Weighted clusters for a compass-type model on the body-centred cubic lattice, K = −1

Spins 1/2 with Pauli matrices σ = (X, Y, Z) sit on the infinite body-centred cubic lattice. Its 3D cell has one site (A), and A(1,0,0) is A shifted by (1,0,0) cells. Each cell's four bonds are equivalent, with K = −1: x-bonds A–A(1,0,0), A–A(0,0,1); y-bonds A–A(0,1,0), A–A(1,1,1).
H = Σ K σᵞᵢσᵞⱼ counts each bond once. Here γ is the bond's own axis. Bound the ground-state energy per site, e.

Bounds are rounded outwards (lower ones down, upper ones up). Gaps and percentages come from the printed numbers.

Let k be the mean of ⟨σᵞσᵞ⟩ over the bonds. Then e = −4k. A symmetry that permutes the bonds' axes permutes X, Y and Z with them, by a rotation that includes time reversal if the permutation is odd. A site's half of its bonds splits by axis into anticommuting sums, with norms (2, 2) at A. Their squares add, so e ≥ −√(2² + 2²) ≥ −2.8285.

Any state bounds e from above. These repeat a unit along the given cell vectors, perhaps with commuting or disjoint gates on top, so that interval arithmetic can evaluate them on the infinite lattice.
optimized unit | repeated by | e ≤
one unentangled spin | (1,0,0) (0,1,0) (0,0,1) | −2 + 10⁻⁶
one spin with 4 commuting gates exp(−iθSᶻSᶻ), one a bond, in local axes | (1,0,0) (0,1,0) (0,0,1) | −2.1221
one 16-site cluster | (2,2,0) (2,0,2) (0,2,2) | −2.0818
one 16-site cluster joined by four 4-site gates | (2,2,0) (2,0,2) (0,2,2) | −2.1092

For Anderson's cluster bound, spread one cell's total coupling, −4 for k, over the matching terms in a cluster, to make an operator W. Averaged over its symmetry copies, ⟨W⟩ = e in the ground state, so e ≥ λ for its lowest eigenvalue λ. The weights can be tuned, and other terms added with weights that cancel over equivalent places, since neither changes that average. These are six of 50 clusters tried with tuned weights, each the best trade-off of bound and simplicity in its size range, except V, picked as a weaker contrast:
I, a square with one of its 22 neighbours: A, A(1,0,0), A(1,1,0), A(0,1,0), A(0,0,−1)
II, a square with two of its 22 neighbours: A, A(1,0,0), A(1,1,0), A(0,1,0), A(0,0,−1), A(1,1,1)
III, a square with five of its 22 neighbours: A, A(1,0,0), A(1,1,0), A(0,1,0), A(0,0,−1), A(−1,0,−1), A(0,1,−1), A(1,0,−1), A(0,−1,−1)
IV, a square with seven of its 22 neighbours: A, A(1,0,0), A(1,1,0), A(0,1,0), A(0,0,−1), A(−1,0,−1), A(0,1,−1), A(1,0,−1), A(0,−1,−1), A(1,1,−1), A(−1,−1,−1)
V, A with its eight neighbours and two further sites: A, A(1,0,0), A(−1,0,0), A(0,1,0), A(0,−1,0), A(0,0,1), A(0,0,−1), A(1,1,1), A(−1,−1,−1), A(1,0,1), A(−1,0,−1)
VI, A with its eight neighbours and four further sites: A, A(1,0,0), A(−1,0,0), A(0,1,0), A(0,−1,0), A(0,0,1), A(0,0,−1), A(1,1,1), A(−1,−1,−1), A(1,1,0), A(−1,−1,0), A(0,1,1), A(0,−1,−1)

The table has certified lower bounds on e, with the number of free weights in brackets. The gap is from a row's best bound to the best trial state's energy, relative to that energy's magnitude, 2.1221.
cluster | sites | bonds | equal weights | tuned weights | added pair terms | added four-site terms | gap | seconds
I | 5 | 6 | −2.5544 | −2.5422 (2) | −2.5422 (8) | −2.5324 (17) | 19% | 0.1
II | 6 | 8 | −2.4495 | none free | −2.4495 (2) | −2.4495 (3) | 15% | 0.3
III | 9 | 14 | −2.4608 | −2.3848 (6) | −2.3659 (36) | not run | 11% | 3
IV | 11 | 20 | −2.3984 | −2.3413 (9) | −2.3313 (63) | not run | 9.9% | 11
V | 11 | 16 | −2.8285 | −2.8285 (1) | −2.3336 (6) | −2.2810 (34) | 7.5% | 6
VI | 13 | 24 | −2.3789 | −2.3040 (1) | −2.2882 (9) | not run | 7.8% | 5
On V, tuned weights close none of the gap from −2.8285, added pair terms 70% and added four-site terms 7.4%.

Number the sites of VI from 1 to 13. Each row's terms share its weight evenly.
for | terms | equal weight | mean in a ground state of that W | tuned weight
k | 1–2, 1–3, 1–4, 1–5, 1–6, 1–7, 1–8, 1–9 | −4/3 | 0.501 | −2.4
k | 2–10, 2–13, 3–11, 3–12, 4–10, 4–12, 5–11, 5–13, 6–11, 6–12, 7–10, 7–13, 8–10, 8–12, 9–11, 9–13 | −8/3 | 0.642 | −1.6
Equal weights let k be 0.501 on 1–2 but 0.642 on the equivalent 2–10. Tuning gives these two terms the weights −0.30 and −0.10, and both means become 0.576 in a mixture of the tuned W's lowest states. With these rounded weights, interval Cholesky factorization proves W ≥ −2.3041, so e ≥ −2.3041. The table's −2.3040 comes from a separate certificate, with the weights tuned to seven decimals.

That optimum still tells apart operators that the lattice makes equivalent. Added terms equalize the set below, the best of up to four tried, using one of the eight further free weights.
added terms | mean beforehand | weight
X₃X₆, X₂X₇, Y₄Y₈, Y₅Y₉ | 0.589 | 0.5
X₄X₈, X₅X₉, Y₃Y₆, Y₂Y₇ | 0.536 | −0.5
The two earlier weights are now −3.4, −0.6. With this rounding, W ≥ −2.2886, so e ≥ −2.2886, a gain of 0.0155. The table's −2.2882 comes from a separate certificate, with all nine free weights tuned to seven decimals.

The best lower bound is the table's entry for V with added four-site terms, whose certificate isn't printed. So −2.2810 ≤ e ≤ −2.1221, which is 0.1221 to 0.2810 below the unentangled state's −2. Diagonalizing 16 sites with periods (2,2,0) (2,0,2) (0,2,2) gives an uncertified −2.2129.